The best order of 7 unequal ions on a ring

7 classical particles move on a circle of radius 1: 3 of kind A (charge q = 2), 1 of kind B (charge q = 3), 1 of kind C (charge q = 4) and 2 of kind D (charge q = 9). A pair at chord distance r adds qq′/r. Find the order in the ground state, and enclose its energy E₀.

Bounds, including the cost of other orders, are rounded outwards (lower ones down, upper ones up), and the closest rival's energy down and its slack up. Percentages come from the printed bounds.

Clusters first. Each pair is best off diametrically opposite, which gives AA 3 × 2, AB 3 × 3, AC 3 × 4, AD 6 × 9, BC 1 × 6, BD 2 × 13.5, CD 2 × 18, DD 1 × 40.5. So E₀ ≥ 190.5. The sum of a triple's three such pair energies has the minimum (certified as below) AAA 6.928 (×1), AAB 9.206 (×3), AAC 11.437 (×3), AAD 22.265 (×6), ABC 14.893 (×3), ABD 28.524 (×6), ACD 34.671 (×6), ADD 64.564 (×3), BCD 42.503 (×2), BDD 75.937 (×1), CDD 87.046 (×1). Each pair lies in 5 triples, and dividing the total by 5 gives E₀ ≥ 213.59. The 35 clusters of 4, divided by 10, give 231.93. The 21 clusters of 5, divided by 10, give 247.78.

In a fixed cyclic order a pair's angle θ stays between 0 and 2π, and with r = 2 sin(θ/2) its energy has a second derivative of at least (1/8)qq′. Under shifts δ with Σqδ = 0, the pairs' Taylor terms ½ × (1/8)qq′(δ − δ′)² add up to (31/16)Σqδ², as Σq = 31. So trial angles with net torques G (per radian) bound their whole order by E ≥ E_trial − Σ (4/31)G²/q. Take ABDACAD at 0, 38.3, 102.6, 160.5, 202.4, 244.2, 302.1 degrees. For each later particle, a row gives the distance, the pair energy and the torque on that particle, each calculated from the angles.
A₁ | 0.656, 9.14516, 13.168 | 1.561, 11.5321, 4.619 | 1.971, 2.02931, 0.174 | 1.962, 4.07766, −0.404 | 1.694, 2.36094, −0.741 | 0.968, 18.59327, −16.806
B₂ | 1.064, 25.36938, 20.182 | 1.751, 3.42675, 0.946 | 1.981, 6.05822, 0.423 | 1.949, 3.07829, −0.354 | 1.489, 18.13757, −8.137
D₃ | 0.968, 18.59327, 16.806 | 1.53, 23.53183, 9.908 | 1.889, 9.5301, 1.659 | 1.971, 41.09355, −3.531
A₄ | 0.715, 11.18715, 14.61 | 1.334, 2.99768, 1.673 | 1.889, 9.5301, 1.659
C₅ | 0.713, 11.21271, 14.682 | 1.529, 23.54914, 9.933
A₆ | 0.968, 18.59327, 16.806
particle | G | slack
A₁ | −0.01 | 6.5×10⁻⁶
B₂ | 0.108 | 0.00050
D₃ | −0.041 | 2.4×10⁻⁵
A₄ | −0.016 | 1.7×10⁻⁵
C₅ | −0.078 | 0.00020
A₆ | 0.113 | 0.00082
D₇ | −0.076 | 8.3×10⁻⁵
The rows' pair energies sum to 47.73844 + 56.07021 + 92.74875 + 23.71493 + 34.76185 + 18.59327. The minimum for ABDACAD is therefore in [273.6257, 273.6275].

trial for ABDACAD | lower | upper | gap/E₀
equal spacing | 234 | 278 | 16%
equilibrium rounded to 5° | 271.4 | 274.0 | 0.95%
equilibrium rounded to 1° | 273.544 | 273.639 | 0.035%
equilibrium rounded to 0.1° | 273.6257 | 273.6275 | 0.00066%
Measured from the final upper bound, the cluster bounds leave 30%, 22%, 15% and 9.4%.

The closest rival, AADACBD, taken at 0, 33.5, 91.2, 149.1, 191, 238, 302.2, has the torques 0.028, −0.065, 0.111, −0.063, −0.042, 0.053, −0.023, so it can't go below its energy less its slack, 273.6650 − 0.0010 = 273.664. Certifying all 30 orders (up to rotation and reflection) at their equilibria, in interval arithmetic, took 0.05 s. The table has the lowest 14 and the highest two.
rank | order | spacings, each to the nearest degree | E, at least
1 | ABDACAD | 38, 64, 58, 42, 42, 58, 58 | 273.62728
2 | AADACBD | 33, 58, 58, 42, 47, 64, 58 | 273.6649
3 | ABADACD | 37, 37, 57, 58, 43, 70, 57 | 273.815
4 | ABCADAD | 37, 46, 42, 58, 60, 60, 57 | 273.820
5 | AADABCD | 33, 58, 57, 37, 47, 69, 58 | 273.826
6 | AADBACD | 33, 58, 64, 37, 41, 69, 58 | 273.942
7 | AACDABD | 32, 41, 69, 58, 38, 64, 57 | 273.948
8 | AACDBAD | 32, 41, 69, 64, 38, 58, 57 | 273.950
9 | ABDADAC | 37, 64, 60, 60, 58, 41, 40 | 273.963
10 | AABDACD | 32, 37, 63, 58, 43, 70, 57 | 273.988
11 | AABDCAD | 32, 37, 64, 70, 43, 58, 57 | 273.991
12 | AACBDAD | 32, 40, 47, 64, 60, 60, 57 | 274.007
13 | AAADBCD | 32, 32, 57, 64, 48, 70, 57 | 274.037
14 | AACADBD | 32, 40, 41, 58, 66, 66, 57 | 274.046
29 | AAABCDD | 31, 30, 35, 46, 70, 91, 57 | 275.53
30 | AAABDDC | 30, 30, 36, 63, 91, 69, 40 | 275.72
The first equilibrium's energy is at most 273.62729. So 273.62728 ≤ E₀ ≤ 273.62729, and the ground state is ABDACAD. Any inequivalent order costs at least 0.037 more, about 0.014% of E₀.